Raising a lower bound with many small moment matrices: 8 electrons in 6 orbitals of thionitrous acid with its N–O bond stretched to 1.70 Å

Thionitrous acid (HNOS, SMILES SN=O), with its N–O bond stretched from 1.20 to 1.70 Å. Bond lengths in Å: S–N 1.68. We keep 8 electrons in 6 delocalized RHF/6-31G orbitals, named by their main parts, and freeze the other 24. Filled in the mean field: 1 = σ(S–N) + sp(N) + σ(N–O), 2 = σ(S–N) − sp(N) − σ(N–O), 3 = sp(N) − σ(N–O), 4 = π(S–N). Empty: 5 = π*(S–N), 6 = σ*(S–N).

Let a_p and b_p remove an up and a down electron from orbital p, and E_pq = a_p†a_q + b_p†b_q. Then H = Σ h_pq E_pq + ½ Σ (pq|rs) (E_pq E_rs − δ_qr E_ps) is defined by these rounded integrals, with h_pq = h_qp and (pq|rs) = (qp|rs) = (rs|pq). Any others are set to zero. That can drop small repulsion integrals, apart from their mean field, which we add to h. With that and the rounding, this H is only a model of the active space. Energies are in millihartree.
h11 = −4581, h22 = −3845, h33 = −3885, h44 = −2943, h55 = −3704, h66 = −3254, h12 = −31, h13 = −62, h16 = 466, h23 = 34, h26 = 385, h36 = −116, h45 = 525
(11|11) = 656, (11|22) = 540, (11|33) = 588, (11|44) = 371, (11|55) = 577, (11|66) = 538, (22|22) = 544, (22|33) = 516, (22|44) = 335, (22|55) = 504, (22|66) = 462, (33|33) = 641, (33|44) = 316, (33|55) = 549, (33|66) = 466, (44|44) = 431, (44|55) = 350, (44|66) = 397, (55|55) = 589, (55|66) = 471, (66|66) = 519
(12|12) = 104, (13|13) = 105, (14|14) = 29, (15|15) = 89, (16|16) = 90, (23|23) = 41, (25|25) = 29, (26|26) = 94, (35|35) = 31, (36|36) = 32, (45|45) = 81, (46|46) = 20, (56|56) = 24
(11|12) = 18, (11|16) = −125, (11|26) = −83, (11|36) = 27, (11|45) = −108, (22|12) = −46, (22|16) = −48, (22|26) = −87, (22|36) = 31, (22|45) = −82, (33|12) = −40, (33|13) = 62, (33|16) = −96, (33|26) = −110, (33|36) = 40, (33|45) = −115, (44|12) = 55, (44|23) = −17, (44|26) = 44, (44|36) = −20, (44|45) = 42, (55|12) = −36, (55|13) = 26, (55|16) = −96, (55|26) = −92, (55|36) = 31, (55|45) = −114, (66|12) = 49, (66|16) = −69, (66|23) = −18, (66|26) = −26, (66|45) = −35
(12|26) = 54, (12|36) = −34, (12|45) = 38, (13|23) = −29, (13|26) = −33, (13|45) = −18, (14|15) = −42, (14|56) = 18, (15|25) = −29, (15|35) = 21, (15|56) = −28, (16|23) = −16, (16|26) = 49, (16|36) = −15, (16|45) = 51, (26|36) = −31, (26|45) = 65, (36|45) = −24

E₀ is the lowest energy of this finite-basis H for 8 electrons with total spin 0. ⟨H⟩ is linear in the moments γ_pq = ⟨E_pq⟩ and Γ(pq|rs) = ⟨E_pq E_rs⟩ − δ_qr γ_ps, the spin-free one- and two-electron reduced density matrices (RDMs). As H is real, we can take the state to be real, with γ_pq = γ_qp and Γ(pq|rs) = Γ(rs|pq) = Γ(qp|sr). Minimizing ⟨H⟩ over all values of the moments that meet a chosen set of necessary conditions is a semidefinite program, and gives a lower bound (the variational 2-RDM method, or bootstrap).

Our operators are the excitations E_pq, the triplet excitations M_pq = √6 b_p†a_q, the singlet pairs S_pq = b_q a_p + b_p a_q, the triplet pairs T_pq = √6 a_q a_p, the hole pairs S† and T†, and c_p = √2 a_p and c†. The square roots only clear fractions. Averaging a state over all directions of its spin leaves γ and Γ unchanged, so we always do so, for trial states too. Then γ and Γ determine the averages of our operators' products. Normal ordering gives
⟨E_pq†E_rs⟩ = δ_pr γ_qs + Γ(qp|rs)
⟨M_pq†M_rs⟩ = 3δ_pr γ_qs − Γ(qp|rs) − 2Γ(qs|rp)

The N-representability conditions that we impose are:
- Sum rules, two for the number of electrons and one for the total spin: Σ γ_pp = 8, Σ_r Γ(pq|rr) = 7γ_pq and Σ_r Γ(pr|rq) = −2γ_pq.
- Box bounds: 0 ≤ γ_pp ≤ 2, 0 ≤ Γ(pp|qq) ≤ 4, and any other γ is within ±1 and Γ within ±2.
- ⟨A†A⟩ ≥ 0 for each single operator A above.
- The square O†O has ⟨O†O⟩ ≥ 0 for every real combination O of the operators in a chosen basis, so that their moment matrix ⟨A†B⟩ is positive semidefinite. It has a block for each type of operator, and the constant 1 counts as type E. Complete blocks give the P (S, T), Q (S†, T†) and G (E, M) conditions.

This H is small enough to diagonalize, so we do that first. To make a trial state, we take the main kets of the exact lowest state, and optimize and round their amplitudes. This trial state, which we don't normalize, gives an upper bound. In its kets, pq creates the singlet pair a_p†b_q† + a_q†b_p†, and pp creates a_p†b_p†.
ψ = 200|11 22 33 44⟩ − 25|11 22 33 55⟩ − 23|11 22 33 45⟩ − 14|11 22 44 55⟩ − 14|11 26 33 45⟩ − 13|11 33 44 66⟩ − 9|22 33 44 55⟩ − 8|22 33 44 66⟩ + 7|11 22 36 45⟩ + 7|11 26 33 44⟩ − 7|11 33 44 55⟩ − 7|16 22 33 45⟩ − 5|11 22 36 44⟩ − 5|11 22 44 66⟩ − 5|11 23 44 66⟩ − 5|11 26 33 55⟩ − 5|12 33 44 55⟩ + 5|12 33 44 66⟩ − 4|11 22 33 66⟩ + 4|13 22 44 55⟩ + 3|11 33 55 66⟩ + 2|11 22 36 55⟩ − 2|13 22 44 66⟩ − 2|16 22 33 55⟩ + 2|22 33 55 66⟩ + |11 23 55 66⟩ + |12 33 45 66⟩ − |15 22 33 46⟩ + |22 33 45 66⟩ + |33 44 55 66⟩
Its energy is U ≈ −18192.507, and its correlation energy, counted from its first ket, is 63. The orbitals hold 1.99, 1.96, 1.98, 1.92, 0.10 and 0.05 electrons. By the gap we mean U minus the lower bound, and by a gain or loss a rise or fall of the lower bound. We also solve with complete blocks beforehand, and use that bound and E₀ to judge our progress and decide when to stop.

We start with these operators in the basis:
Complete blocks: S, S†, T, T†
The bound is then −18372.5.

Small matrices are cheaper than large ones, so instead of enlarging that basis we now choose small sets of operators of one type, and require each set's own moment matrix to be positive semidefinite. Sets may overlap. A step can start a new set, extend one, or merge two, and its cost is the number of new entries below the diagonal. At each step we look for moves that would rule out the current minimizer, and shortlist them by cheap estimates that use ψ. We try each candidate by solving again, and keep the one that gains most for its cost. Those that we show or work through are picked afterwards: the best of each sort of move, and a random sample of the others. Choices are made before rounding, and ties or very near ties are broken arbitrarily. Gains, losses and computed bounds follow from the rounded gaps, so a very small gain or loss shows as zero. Moments, matrix entries, weights and other diagnostics are each rounded from unrounded values, so they can disagree in the last digits, or show as zero when small. Numbers are computed in floating point unless they are called proved. Proved bounds are rounded outwards, and the windows between them come from the printed numbers, as do percentages. By the minimizer we mean the optimal moments, taken near their analytic centre if they aren't unique.

Steps 1 to 9, showing only what we keep:
step | gap | choice | cost | gain
1 | 180.0 | start {E26, E54} | 1 | 18.5
2 | 161.5 | add E45 to {E26, E54} | 2 | 14.3
3 | 147.2 | add E44 to {E26, E45, E54} | 3 | 20.0
4 | 127.2 | add E33 to {E26, E44, E45, E54} | 4 | 22.3
5 | 104.9 | start {E16, E54} | 1 | 8.7
6 | 96.2 | start {E36, E54} | 1 | 5.5
7 | 90.7 | add E62 to {E26, E33, E44, E45, E54} | 5 | 19.4
8 | 71.3 | merge {E16, E54} and {E26, E33, E44, E45, E54, E62} | 5 | 15.1
9 | 56.2 | merge {E36, E54} and {E16, E26, E33, E44, E45, E54, E62} | 6 | 20.4

The dual solution is a certificate: it writes ⟨H⟩ as the bound plus nonnegative terms, such as weighted squares. A term's slack is its value in ψ, so the slacks add up to the gap and show where the bound, or ψ, falls short. In a tight certificate, an operator's square can therefore have a large weight only if the operator nearly annihilates ψ. A certificate's split into squares isn't unique, so squares that we quote in different places can come from different splits.

Step 10. The gap is 35.8. We try 18 candidates, and show 5.
Terms with most slack, taking at most one from each block: the square of E26 + 0.89 E16 + 0.62 E45 − 0.51 E36 + … with weight 123 has 11; the square of S11† + 0.25 S22† + 0.23 S33† + 0.15 S66† + … with weight 134 has 5; the square of T46† − 0.79 T14† − 0.78 T24† − 0.61 T25† + … with weight 27 has 3.7.
The minimizer has Γ(44|55) = 0.31 (0.09 in ψ), Γ(45|55) = 0.106 (0.04 in ψ; coefficient −228 in ⟨H⟩, counting every term with this moment), γ55 = 0.262, Γ(45|54) = 0.05 and Γ(55|55) = 0.14. For O = M45 + 0.7 M55,
⟨O†O⟩ = [3γ55 − 2Γ(44|55) − Γ(45|54)] + 0.49[3γ55 − 3Γ(55|55)] − 4.2Γ(45|55) = 0.116 + 0.179 − 0.445 = −0.150, against 0.023 in ψ.
candidate | a violated O | ⟨O†O⟩ | in ψ | cost | gain
add E55 to {E16, E26, E33, E36, E44, E45, E54, E62} | E26 − 0.5 E55 + 0.4 E45 + 0.2 E54 + 0.2 E62 | −0.10 | 0.047 | 8 | 8.9
add E61 to {E16, E26, E33, E36, E44, E45, E54, E62} | E16 + 0.5 E26 + 0.2 E45 + 0.2 E54 + 0.1 E61 + 0.1 E62 | −0.024 | 0.022 | 8 | 5.7
start {E15, E56} | E15 − E56 | −0.059 | 0.038 | 1 | 0.4
start {E15, E64} | E15 − 0.1 E64 | −0.010 | 0.017 | 1 | 0.3
start {M45, M55} | M45 + 0.7 M55 | −0.15 | 0.023 | 1 | 1.7
We start {M45, M55}.

Step 11. The gap is 34.1. We try 19 candidates, and show 6.
The minimizer has Γ(26|55) = 0.201 (0.04 in ψ; coefficient −184 in ⟨H⟩), γ22 = 1.94, γ55 = 0.26, γ66 = 0.115, Γ(26|26) = −0.16, Γ(26|62) = −0.024 and Γ(55|55) = 0.14. For O = E26 − 0.5 E55 + 0.1 E62,
⟨O†O⟩ = [γ66 + Γ(26|62)] + 0.25[γ55 + Γ(55|55)] + 0.01[γ22 + Γ(26|62)] − 1.1Γ(26|55) + 0.2Γ(26|26) = 0.091 + 0.100 + 0.019 − 0.221 − 0.032 = −0.043, against 0.043 in ψ.
candidate | a violated O | ⟨O†O⟩ | in ψ | cost | gain
add E55 to {E16, E26, E33, E36, E44, E45, E54, E62} | E26 − 0.5 E55 + 0.4 E45 + 0.2 E62 + 0.1 E54 | −0.11 | 0.040 | 8 | 8.8
start {E15, E64} | E15 − 0.1 E64 | −0.0076 | 0.017 | 1 | 0.2
start {E26, E55, E62} | E26 − 0.5 E55 + 0.1 E62 | −0.043 | 0.043 | 3 | 0.8
start {E26, E55, E66} | E26 − 0.7 E55 + 0.7 E66 | −0.14 | 0.067 | 3 | 2.2
start {E42, E43, E46} | E46 − 0.7 E42 + 0.6 E43 | −0.065 | 0.037 | 3 | 1.4
start {M15, M25, M65} | M25 + 0.8 M65 + 0.7 M15 | −0.10 | 0.10 | 3 | 0.3
We add E55 to {E16, E26, E33, E36, E44, E45, E54, E62}.

Step 12. The gap is 25.34. We try 18 candidates, and show 5.
Terms with most slack: the square of E26 + 0.9 E16 + 0.66 E45 − 0.5 E36 + … with weight 140 has 7; the square of S11† + 0.24 S33† + 0.21 S22† + 0.14 S66† + … with weight 141 has 4.3; the square of S66 + 0.23 S26 − 0.11 S23 − 0.1 S36 + … with weight 46 has 2.4.
The off-diagonal moments that lower the minimizer's energy most, relative to ψ, are Γ(16|45) = −0.21 (−0.12 in ψ; coefficient 102 in ⟨H⟩), Γ(16|16) = −0.18 (−0.08 in ψ; coefficient 90 in ⟨H⟩), Γ(15|15) = −0.16 (−0.08 in ψ; coefficient 89 in ⟨H⟩) and γ26 = 0.084 (0.093 in ψ; coefficient 770 in ⟨H⟩).
The minimizer has Γ(46|64) = −0.074 (−0.03 in ψ; coefficient 20 in ⟨H⟩), Γ(15|46) = 0.134 (0.04 in ψ; coefficient 0 in ⟨H⟩), γ11 = 1.97, γ66 = 0.074 and Γ(15|51) = −0.12. For O = E46 − 0.1 E51,
⟨O†O⟩ = [γ66 + Γ(46|64)] + 0.01[γ11 + Γ(15|51)] − 0.2Γ(15|46) = 0.0000 + 0.0185 − 0.0268 = −0.0083, against 0.025 in ψ.
candidate | a violated O | ⟨O†O⟩ | in ψ | cost | gain
add E61 to {E16, E26, E33, E36, E44, E45, E54, E55, E62} | E16 + 0.2 E45 + 0.1 E54 + 0.1 E61 + 0.06 E62 | −0.016 | 0.012 | 9 | 7.16
add M44 to {M45, M55} | M44 + 0.9 M55 | −0.076 | 0.0020 | 2 | 0.77
start {E46, E51} | E46 − 0.1 E51 | −0.0083 | 0.025 | 1 | 0.23
start {M44, M55} | M44 + 0.9 M55 | −0.076 | 0.0020 | 1 | 0.74
start {M45, M54} | M45 − 0.15 M54 | −0.026 | 0.010 | 1 | 0.13
We add E61 to {E16, E26, E33, E36, E44, E45, E54, E55, E62}.

Step 13. The gap is 18.18. We try 18 candidates, and show 6.
Slack in each block or other part of the certificate, leaving out any that rounds to zero: single operators 0.1, E 4.6, M 0.4, S 3.6, S† 6.6, T† 2.9.
Terms with most slack: the square of E26 + 0.75 E45 + 0.66 E16 − 0.63 E36 + … with weight 126 has 4.2; the square of S11† − 0.6 S16† − 0.54 S12† + 0.42 S13† + … with weight 98 has 2.8.
Off the diagonal, the energy is lowered most by Γ(15|15) = −0.16 (−0.08 in ψ; coefficient 89 in ⟨H⟩), Γ(36|45) = 0.25 (0.12 in ψ; coefficient −48 in ⟨H⟩), Γ(26|36) = 0.12 (0.05 in ψ; coefficient −62 in ⟨H⟩) and Γ(33|45) = −0.353 (−0.371 in ψ; coefficient −230 in ⟨H⟩).
The minimizer has Γ(44|55) = 0.162 (0.09 in ψ), γ44 = 1.910, γ45 = −0.181, γ55 = 0.141, Γ(44|44) = 1.868, Γ(44|45) = −0.229 and Γ(45|54) = 0.010. For O = M45 − 0.9 M44,
⟨O†O⟩ = [3γ55 − 2Γ(44|55) − Γ(45|54)] + 0.81[3γ44 − 3Γ(44|44)] − 1.8[3γ45 − 3Γ(44|45)] = 0.089 + 0.102 − 0.259 = −0.068, against 0.030 in ψ.
candidate | a violated O | ⟨O†O⟩ | in ψ | cost | gain
add E63 to {E16, E26, E33, E36, E44, E45, E54, E55, E61, E62} | E36 − 0.4 E45 − 0.2 E54 − 0.1 E62 + 0.1 E63 | −0.017 | 0.032 | 10 | 5.47
add M44 to {M45, M55} | M45 − 0.9 M44 | −0.068 | 0.030 | 2 | 0.45
start {E25, E46} | E46 + 0.6 E25 | −0.023 | 0.013 | 1 | 0.10
start {E46, E52} | E46 − 0.06 E52 | −0.0061 | 0.0072 | 1 | 0.09
start {M44, M55} | M44 + 0.9 M55 | −0.054 | 0.0020 | 1 | 0.35
start {M45, M54} | M45 − 0.14 M54 | −0.016 | 0.0079 | 1 | 0.05
We add E63 to {E16, E26, E33, E36, E44, E45, E54, E55, E61, E62}.

Step 14. The gap is 12.71. We try 18 candidates, and show 6.
The minimizer has Γ(44|55) = 0.15 (0.09 in ψ) and Γ(55|55) = 0.076 (0.051 in ψ). For A = M44, B = M55 and C = M16,
⟨A†A⟩ = 3γ44 − 3Γ(44|44) = 0.14
⟨A†B⟩ = −Γ(44|55) − 2Γ(45|54) = −0.176, ⟨B†B⟩ = 3γ55 − 3Γ(55|55) = 0.18
⟨A†C⟩ = −2Γ(14|46) − Γ(16|44) = 0.002, ⟨B†C⟩ = −2Γ(15|56) − Γ(16|55) = −0.059, ⟨C†C⟩ = 3γ66 − 2Γ(11|66) − Γ(16|61) = 0.06
So O = A + B + 0.6C has ⟨O†O⟩ = −0.079, against 0.0056 in ψ.
candidate | a violated O | ⟨O†O⟩ | in ψ | cost | gain
add M54 to {M45, M55} | M45 + 0.4 M55 − 0.1 M54 | −0.022 | 0.0042 | 2 | 0.33
start {E24, E25, E46} | E46 + 0.6 E25 − 0.3 E24 | −0.036 | 0.014 | 3 | 0.12
start {E24, E46} | E46 − 0.4 E24 | −0.0061 | 0.017 | 1 | 0.05
start {E35, E46} | E46 − 0.7 E35 | −0.015 | 0.015 | 1 | 0.04
start {M16, M44, M55} | M44 + M55 + 0.6 M16 | −0.079 | 0.0056 | 3 | 0.59
start {M44, M45} | M45 − 0.9 M44 | −0.032 | 0.030 | 1 | 0.14
We start {M16, M44, M55}.

Step 15. The gap is 12.12. We try 19 candidates, and show 8.
Terms with most slack: the square of S11† − 0.51 S12† + 0.45 S13† − 0.41 S16† + … with weight 107 has 2.7; the square of E26 + 0.76 E16 + 0.7 E45 + 0.38 E44 + … with weight 155 has 1.8.
candidate | a violated O | ⟨O†O⟩ | in ψ | cost | gain
merge {M45, M55} and {M16, M44, M55} | M45 + 0.8 M55 + 0.4 M16 − 0.1 M44 | −0.015 | 0.033 | 2 | 0.03
add E21 to {E16, E26, E33, E36, E44, E45, E54, E55, E61, E62, E63} | E26 + 0.5 E21 + 0.13 E54 + 0.1 E62 + 0.05 E61 − 0.04 E33 | −0.0034 | 0.017 | 11 | 1.48
add E22 to {E16, E26, E33, E36, E44, E45, E54, E55, E61, E62, E63} | E16 − 0.2 E22 + 0.2 E44 + 0.06 E61 + 0.05 E54 | −0.0039 | 0.0036 | 11 | 0.98
add M36 to {M45, M55} | M36 − 0.9 M45 − 0.7 M55 | −0.038 | 0.028 | 2 | 0.05
start {E35, E46} | E46 − 0.5 E35 | −0.0094 | 0.014 | 1 | 0.03
start {E35, E46, E51} | E46 − 0.6 E35 − 0.1 E51 | −0.014 | 0.020 | 3 | 0.07
start {E35, E46, E52} | E46 − 0.5 E35 − 0.1 E52 | −0.014 | 0.0074 | 3 | 0.11
start {M11, M12, M21} | M11 − 0.5 M12 − 0.4 M21 | −0.018 | 0.011 | 3 | 0.22
We add E21 to {E16, E26, E33, E36, E44, E45, E54, E55, E61, E62, E63}.

Step 16. The gap is 10.64. We try 19 candidates, and show 7.
Slack by part: E 2.3, M 0.1, S 1.8, S† 4.5, T† 1.9.
Off the diagonal, the energy is lowered most by Γ(15|15) = −0.15 (−0.08 in ψ; coefficient 89 in ⟨H⟩), Γ(26|26) = −0.16 (−0.12 in ψ; coefficient 94 in ⟨H⟩), Γ(11|26) = 0.209 (0.186 in ψ; coefficient −166 in ⟨H⟩) and Γ(26|33) = 0.203 (0.188 in ψ; coefficient −220 in ⟨H⟩).
candidate | a violated O | ⟨O†O⟩ | in ψ | cost | gain
add E31 to {E16, E21, E26, E33, E36, E44, E45, E54, E55, E61, E62, E63} | E26 − 0.5 E31 − 0.3 E45 + 0.1 E54 − 0.08 E33 + 0.05 E62 | −0.0032 | 0.012 | 12 | 0.29
add E66 to {E16, E21, E26, E33, E36, E44, E45, E54, E55, E61, E62, E63} | E26 + 0.3 E66 − 0.27 E33 + 0.22 E44 + 0.1 E54 + 0.08 E62 | −0.0014 | 0.0080 | 12 | 0.88
add M33 to {M16, M44, M55} | M44 + M55 + 0.4 M16 + 0.3 M33 | −0.0088 | 0.0046 | 3 | 0.10
start {E35, E46, E51} | E46 − 0.6 E35 − 0.1 E51 | −0.017 | 0.020 | 3 | 0.06
start {E46, E52} | E46 − 0.06 E52 | −0.0031 | 0.0072 | 1 | 0.01
start {M11, M12, M21} | M11 − 0.5 M12 − 0.4 M21 | −0.018 | 0.011 | 3 | 0.36
start {M36, M63} | M36 − 0.04 M63 | −0.0081 | 0.0059 | 1 | 0.02
We start {M11, M12, M21}.

Step 17. The gap is 10.28. We try 20 candidates, and show 8.
candidate | a violated O | ⟨O†O⟩ | in ψ | cost | gain
merge {M16, M44, M55} and {M11, M12, M21} | M11 − 0.7 M12 − 0.7 M16 − 0.7 M44 − 0.7 M55 − 0.6 M21 | −0.022 | 0.018 | 9 | 0.25
add E31 to {E16, E21, E26, E33, E36, E44, E45, E54, E55, E61, E62, E63} | E26 − 0.4 E31 − 0.3 E45 + 0.1 E54 − 0.08 E33 + 0.04 E62 | −0.0030 | 0.010 | 12 | 0.38
add M13 to {M11, M12, M21} | M11 − 0.5 M12 + 0.4 M13 − 0.4 M21 | −0.0093 | 0.012 | 3 | 0.26
add M66 to {M11, M12, M21} | M11 − 0.8 M12 − 0.6 M21 − 0.5 M66 | −0.014 | 0.017 | 3 | 0.25
start {E35, E46} | E46 − 0.5 E35 | −0.012 | 0.014 | 1 | 0.06
start {E35, E46, E51} | E46 − 0.6 E35 − 0.1 E51 | −0.016 | 0.020 | 3 | 0.10
start {M15, M42, M56} | M15 + 0.7 M56 + 0.3 M42 | −0.023 | 0.050 | 3 | 0.05
start {M36, M62} | M36 + 0.03 M62 | −0.0045 | 0.0043 | 1 | 0.01
We add M13 to {M11, M12, M21}.

Step 18. The gap is 10.02. We try 18 candidates, and show 7.
candidate | a violated O | ⟨O†O⟩ | in ψ | cost | gain
add E66 to {E16, E21, E26, E33, E36, E44, E45, E54, E55, E61, E62, E63} | E26 + 0.3 E66 − 0.26 E33 + 0.22 E44 + 0.11 E54 + 0.07 E62 | −0.0018 | 0.0069 | 12 | 1.00
add M22 to {M11, M12, M13, M21} | M11 − 0.7 M12 − 0.4 M21 + 0.3 M13 + 0.3 M22 | −0.0056 | 0.0071 | 4 | 0.16
add M66 to {M11, M12, M13, M21} | M11 − M12 − 0.6 M21 − 0.6 M66 + 0.5 M13 | −0.024 | 0.014 | 4 | 0.31
start {E35, E46} | E46 − 0.5 E35 | −0.011 | 0.014 | 1 | 0.06
start {M15, M42, M56} | M15 + 0.7 M56 + 0.3 M42 | −0.028 | 0.050 | 3 | 0.07
start {M36, M63} | M36 − 0.04 M63 | −0.010 | 0.0059 | 1 | 0.04
start {M36, M66} | M36 + 0.3 M66 | −0.012 | 0.011 | 1 | 0.05
We add E66 to {E16, E21, E26, E33, E36, E44, E45, E54, E55, E61, E62, E63}.

Steps 19 to 22, showing only what we keep:
step | gap | choice | cost | gain
19 | 9.02 | add M66 to {M11, M12, M13, M21} | 4 | 0.43
20 | 8.59 | add E11 to {E16, E21, E26, E33, E36, E44, E45, E54, E55, E61, E62, E63, E66} | 13 | 0.72
21 | 7.87 | start {E35, E46} | 1 | 0.05
22 | 7.82 | add M26 to {M11, M12, M13, M21, M66} | 5 | 0.23

We stop here to keep the program small. We end with 5 sets and 111 entries, for which the bound is −18200.10 and the gap is 7.59:
set | loss if removed
E11, E16, E21, E26, E33, E36, E44, E45, E54, E55, E61, E62, E63, E66 | 172.2
E35, E46 | 0.06
M45, M55 | 0.00
M16, M44, M55 | 0.36
M11, M12, M13, M21, M26, M66 | 1.87
Merging all the sets of each type would take 165 entries and leave a gap of 7.08.

Completing every block, which gives all of P, Q and G, would leave a gap of 4.15. Adding the T1 and T2 conditions as well, ⟨O†O + OO†⟩ ≥ 0 for every cubic O, would leave 0.958.

The sum-of-squares certificate for the conditions that we chose, rounded to rational numbers and verified in exact arithmetic, proves E₀ ≥ −18200.10. These are some of its main squares:
weight | operator | slack
244 | S12† − 0.36 S11† − 0.17 S22† − 0.1 S36† + … | 0.1
180 | E26 + 0.76 E16 + 0.57 E45 + 0.41 E44 + … | 1.6
145 | S11† + 0.25 S22† − 0.14 S45† + 0.12 S33† + … | 0.6
56 | S44† + 0.43 S45† + 0.08 S55† + 0.04 S66† + … | 0.2
36 | T25† + 0.65 T46† − 0.51 T24† − 0.13 T15† + … | 0.3
16 | M44 + 0.94 M55 + 0.32 M16 | 0.04
Since S12† puts an electron into the nearly full orbital 1, it nearly annihilates ψ, and its square averages to only 0.0048 there.
Since E26 puts an electron into the nearly full orbital 2, it nearly annihilates ψ, and its square averages to only 0.053 there.
To see why S44† and S55† go together, note that S44†|11 22 33 55⟩ = S55†|11 22 33 44⟩. These kets have amplitudes −25 and 200 in ψ, so they cancel in S44† + 0.12 S55†. Its square averages to 0.0062 in ψ, against 0.066 for S44† alone.

With the trial state, we have proved −18200.10 ≤ E₀ ≤ −18192.50, a window of 7.60, or 12% of ψ's correlation energy. Our earlier diagonalization gave E₀ ≈ −18193.07, so the lower bound is off by 7.03 and the upper by 0.57.